Extended Bose–Hubbard model on the face-centred cubic lattice at fixed chemical potential: moment bootstrap

Each site of the infinite face-centred cubic lattice holds any number of bosons, n = b†b. A site has 12 neighbours.
H = −Σ_⟨ij⟩ (b_i†b_j + h.c.) + 2 Σ_⟨ij⟩ n_i n_j + 20 Σ n_i(n_i − 1) − 25 Σ n_i.
Bound e, the lowest energy per site over all particle numbers.

Bounds and proved ranges are rounded outwards (lower ends down, upper ends up). Gaps come from the rounded bounds.

For a first lower bound, dropping (b_i − b_j)†(b_i − b_j) ≥ 0 and n_i n_j ≥ 0 from every bond leaves 20n(n − 1) − 37n on each site. For n = 0, 1, 2, … this convex function starts 0, −37, −34, 9, so e ≥ −37.

Trial states give the upper bounds −16.02 from a mean-field product with ⟨n⟩ = 0.81 and |⟨b⟩| = 0.71; −16.09 from a product of clusters of 4 sites.

The bootstrap works with the moments of a large periodic lattice's ground state, which stays a ground state when averaged over the space group, complex conjugation and the global phase. Let 1 be a neighbour of site 0, and average over the choices. Then
e = −25⟨n⟩ + 20⟨b†²b²⟩ − 12⟨b₀†b₁⟩ + 12⟨n₀n₁⟩.
Minimizing this under constraints that the ground state obeys gives a lower bound. For any operators O, the matrix ⟨O†O′⟩ is positive (positivity), and ⟨[H, O]⟩ = 0 (stationarity). As no O can lower the energy, the matrix G(O, O′) = ½⟨O†[H, O′] + O′†[H, O]⟩ is positive too (stability). For example,
G(b, b) = 25⟨n⟩ − 40⟨b†²b²⟩ + 12⟨b₀†b₁⟩ − 24⟨n₀n₁⟩
G(b†, b†) = −25 + 79⟨n⟩ + 40⟨b†²b²⟩ − 12⟨b₀†b₁⟩ + 24⟨n₀n₁⟩
G(n, n) = 12⟨b₀†b₁⟩
G(b², b²) = 10⟨b†²b²⟩ − 80⟨b†³b³⟩ + 24⟨b₀†²b₀b₁⟩ − 48⟨b₀†²b₁†b₀²b₁⟩
G(b†b², b†b²) = −15⟨b†²b²⟩ − 95⟨b†³b³⟩ − 40⟨b†⁴b⁴⟩ + 24⟨b₀†²b₀b₁⟩ − 24⟨b₀†²b₁†b₀²b₁⟩ + 12⟨b₀†³b₀²b₁⟩ − 24⟨b₀†³b₁†b₀³b₁⟩
G(b†², b†²) = −20 + 536⟨n⟩ + 470⟨b†²b²⟩ + 80⟨b†³b³⟩ − 48⟨b₀†b₁⟩ + 192⟨n₀n₁⟩ − 24⟨b₀†²b₀b₁⟩ + 48⟨b₀†²b₁†b₀²b₁⟩
G(b, b†b²) = −15⟨b†²b²⟩ − 40⟨b†³b³⟩ + 12⟨b₀†²b₀b₁⟩ − 24⟨b₀†²b₁†b₀²b₁⟩

The first rung is positivity for the operators 1, b₀², b₀³, and b, b† and n on site 0 and its 12 neighbours. Later rungs add stationarity and stability, which grow with the moments in use, and these groups of operators with their adjoints (not counting any that the first rung has):
hops (24 operators): b_i†b_j, n_j on bonds at site 0
cubics (122 operators): b_i, n_i b_i, n_i b_j, b_i†b_j² on the hops' bonds
pairs (49 operators): b_i², b_i b_j there
quartics (73 operators): b_i†²b_i², b_i†²b_i b_j, n_i n_j there
integers: ⟨O†(n₀ − m)(n₀ − m − 1)O′⟩ is positive, for m = 0…3 and O of degree 2 or less
Each dual certificate is checked in interval arithmetic. Its residual is controlled by a priori bounds ⟨b†ᵏbᵏ⟩ ≤ 2.0, 1.8, 1.0, 0.64, … for k = 1, 2, …, which follow from G(bᵏ, bᵏ) ≥ 0.

Each row keeps the earlier constraints. Where there was a choice, the first column shows the gap that each candidate would leave, and the best was taken. Gaps to −16.09 are relative to the size of the best trial state's hopping energy, which is 6.17.
gap if added | added | moments | largest matrix | e ≥ | gap | seconds (other candidates excluded)
– | first rung | 11 | 14 | −25.01 | 145% | 0.03
– | stationarity and stability | 38 | 14 | −25.01 | 145% | 0.05
hops 40%, cubics 28%, pairs 145%, quartics 145%, integers 124% | cubics | 100 | 74 | −17.82 | 28% | 0.4
hops 19%, pairs 26%, quartics 22%, integers 28% | hops | 214 | 74 | −17.24 | 19% | 0.8
pairs 18%, quartics 15%, integers 17% | quartics | 1442 | 111 | −17.03 | 15% | 62
pairs 14%, integers 13% | integers | 1442 | 111 | −16.89 | 13% | 63
– | pairs | 1444 | 111 | −16.88 | 13% | 110
The last rung has 31 stationarity equations. Its gap is 26% without stability, 19% without hops, 16% without quartics, 14% without cubics, 14% without integers and still 13% without pairs or without stationarity.

Some optimal moments of the first and last rungs follow. They are uncertified, and quantities at an optimum use their unrounded values. Extremizing a moment on the last rung, with the energy held below the best trial state's, proves a range for it. A dash marks a first-rung moment that isn't in e, or a range that wasn't calculated.
moment | first rung | last rung | proved range
⟨n⟩ | 1.00 | 0.83 | 0.72 to 0.93
⟨b†²b²⟩ | 0.00 | 0.13 | 0.06 to 0.18
⟨b₀†b₁⟩ | 1.00 | 0.56 | 0.38 to 0.60
⟨n₀n₁⟩ | 1.000 | 0.659 | –
⟨b†³b³⟩ | – | 0.008 | –
At the last optimum, G(b, b†b²)² ≤ G(b, b) G(b†b², b†b²) reads 1.59² ≤ 6.40 × 0.991. The density is strictly between 0 and 1, which excludes a Mott insulator of integer filling. In all, −16.88 ≤ e ≤ −16.09. Fitted to the last rung's moments, the operator A ≈ b₀ + 2.6n₀b₀ − 0.14 Σ_j b_j + 0.002n₀ Σ_j b_j − 0.087 Σ_j n_j b_j has ⟨A†A⟩ = 0.0010 before rounding, against 0.83 for its first term alone, so its square is a nearly tight constraint.

With stationarity, stability, cubics, hops and quartics added, at other chemical potentials:
coefficient of Σ n | e ≥ | trial state's e | ⟨n⟩
−5 | −4.13 | −3.63 | 0.33 to 0.51
−15 | −9.60 | −8.87 | 0.53 to 0.75
−35 | −25.96 | −24.99 | 0.85 to 1.07
−45 | −36.27 | −35.31 | 0.99 to 1.22